A particle in a polyomino of 17 squares

· · A · · ·
B C D E F G
H I J K L M
N O P Q · ·

A to Q are unit squares. Bound the lowest eigenvalue λ of the continuum −∇² in the lettered region, with ψ = 0 on its walls. How is the kinetic energy shared between the directions?

Bounds, including the ranges in percent, are rounded outwards (lower ones down, upper ones up). Gaps and those ranges come from the printed bounds.

Enlarging the region lowers λ, so the enclosing 6×4 box gives λ ≥ π²(1/36 + 1/16) ≥ 0.8910. Rounding it into a disc of the same area 17 also lowers it (Faber–Krahn), so λ ≥ 2.4048²π/17 ≥ 1.068. Along a wall-to-wall chord of length ℓ, the kinetic energy is at least π²/ℓ² per unit probability. Summed over the axis-parallel chords through a point, 1/ℓ² is 1/36 + 1/16 = 13/144 in D and J; 1/16 + 1/16 = 1/8 in P; 1/36 + 1/9 = 5/36 in B, C, E, H, I and K; 1/16 + 1/9 = 25/144 in N, O and Q; 1/36 + 1/4 = 5/18 in F, G, L and M; 1/16 + 1 = 17/16 in A. So λ ≥ 13π²/144 ≥ 0.8910.

The inscribed 4×3 rectangle BCDEHIJKNOPQ gives λ ≤ 25π²/144 ≤ 1.714. A better trial state mixes the normalized ground states of two rectangles, each extended by zero: u₁ on BCDEHIJKNOPQ (4×3, level 1.714) and u₂ on BCDEFGHIJKLM (6×2, level 2.742). Where they overlap, (∫uᵢuⱼ, ∫∇uᵢ·∇uⱼ) is (0.656, 0.900) for u₁u₂. These are rounded to the safe side, and ψ = 5u₁ + u₂ has ∫ψ² ≥ 32.56 and ∫|∇ψ|² ≤ 54.592, so λ ≤ 1.677.

Hersch's method gives each shared edge its own number p, and adds p∫ψ² over that edge to the energy on one side and −p∫ψ² on the other, which changes nothing in total. Each square then separates into intervals with these Robin coefficients at their ends (∞ at walls), and λ is at least the lowest square's level. The table gives each interval's two coefficients and its ground state, with rounded constants and coordinates measured within the square, and adds up the exact levels, each rounded down.

square | x ends: ground state | y ends: ground state | level ≥
A | (∞, ∞): sin(πx) | (−2.91, ∞): sinh(2.89(1−y)) | 9.869 − 8.365 = 1.504
B | (∞, −0.87): sin(0.616x) | (−0.6, ∞): sin(1.05(1−y)) | 0.380 + 1.108 = 1.488
C | (0.87, −0.4): sin(0.325x + 0.36) | (−0.49, ∞): sin(1.18(1−y)) | 0.105 + 1.382 = 1.487
D | (0.4, 0.54): cos(0.931x − 0.41) | (−0.45, 2.91): sin(0.787(1−y) + 0.26) | 0.867 + 0.619 = 1.486
E | (−0.54, 0.71): sinh(0.450(1−x) + 0.75) | (−0.36, ∞): sin(1.30(1−y)) | −0.203 + 1.692 = 1.489
F | (−0.71, 1.34): sinh(0.516(1−x) + 0.41) | (−0.33, ∞): sin(1.33(1−y)) | −0.267 + 1.761 = 1.494
G | (−1.34, ∞): sinh(1.05(1−x)) | (0.07, ∞): sin(1.61(1−y)) | −1.093 + 2.605 = 1.512
H | (∞, −0.87): sin(0.616x) | (0.63, 0.6): cos(1.06y − 0.54) | 0.380 + 1.113 = 1.493
I | (0.87, −0.15): cos(0.687x − 0.90) | (0.63, 0.49): cos(1.01y − 0.56) | 0.472 + 1.019 = 1.491
J | (0.15, 0.37): cos(0.699x − 0.21) | (0.65, 0.45): cos(1.00y − 0.58) | 0.488 + 0.999 = 1.487
K | (−0.37, 1.26): sin(0.570(1−x) + 0.42) | (1.02, 0.36): cos(1.08y − 0.76) | 0.325 + 1.164 = 1.489
L | (−1.26, 1.26): exp(−1.26x) | (∞, 0.33): sin(1.76y) | −1.588 + 3.085 = 1.497
M | (−1.26, ∞): sinh(0.907(1−x)) | (∞, −0.07): sin(1.52y) | −0.822 + 2.325 = 1.503
N | (∞, −0.84): sin(0.682x) | (∞, −0.63): sin(1.02y) | 0.464 + 1.031 = 1.495
O | (0.84, −0.14): cos(0.685x − 0.89) | (∞, −0.63): sin(1.02y) | 0.469 + 1.031 = 1.500
P | (0.14, 0.41): cos(0.714x − 0.19) | (∞, −0.65): sin(0.990y) | 0.510 + 0.979 = 1.489
Q | (−0.41, ∞): sin(1.26(1−x)) | (∞, −1.02): sinh(0.245y) | 1.575 − 0.061 = 1.514

Hence λ ≥ 1.486, set by D. Subdividing tightens this. Each row below uses the optimal p on its grid for the lower bound, and Rayleigh–Ritz with piecewise biquadratic functions for the upper one. Graded parts grow as 1:3:5:… from both ends.

parts per side | numbers p | functions | lower | upper | gap/upper | time
1 | 24 | 49 | 1.490 | 1.553 | 4.1% | 8 ms
2 equal | 116 | 233 | 1.508 | 1.546 | 2.5% | 20 ms
4 equal | 504 | 1009 | 1.524 | 1.542 | 1.2% | 50 ms
8 equal | 2096 | 4193 | 1.5330 | 1.5408 | 0.51% | 0.2 s
8 graded | 2096 | 4193 | 1.5363 | 1.5401 | 0.25% | 0.2 s
16 graded | 8544 | 17089 | 1.5388 | 1.5400 | 0.078% | 1.2 s

The certificate's 1.486 closes 89% of the gap between Faber–Krahn's 1.068 and the upper bound 1.5400.

Let T be the ground state's kinetic energy along the x axis. Multiplying that term by t is the same as dividing lengths along the axis by √t, and the new level is at most 1.5400 + (t − 1)T.

t | lower | upper | hence
0.25 | 1.1180 | 1.1198 | T ≤ 0.563
0.64 | 1.3596 | 1.3614 | T ≤ 0.502
0.81 | 1.4467 | 1.4485 | T ≤ 0.492
1.21 | 1.6340 | 1.6360 | T ≥ 0.447
1.44 | 1.7343 | 1.7365 | T ≥ 0.441
4 | 2.6934 | 2.6968 | T ≥ 0.384

With 1.5388 ≤ λ ≤ 1.5400, T is 29% to 32% of λ along x (the best trial state has 30.4%).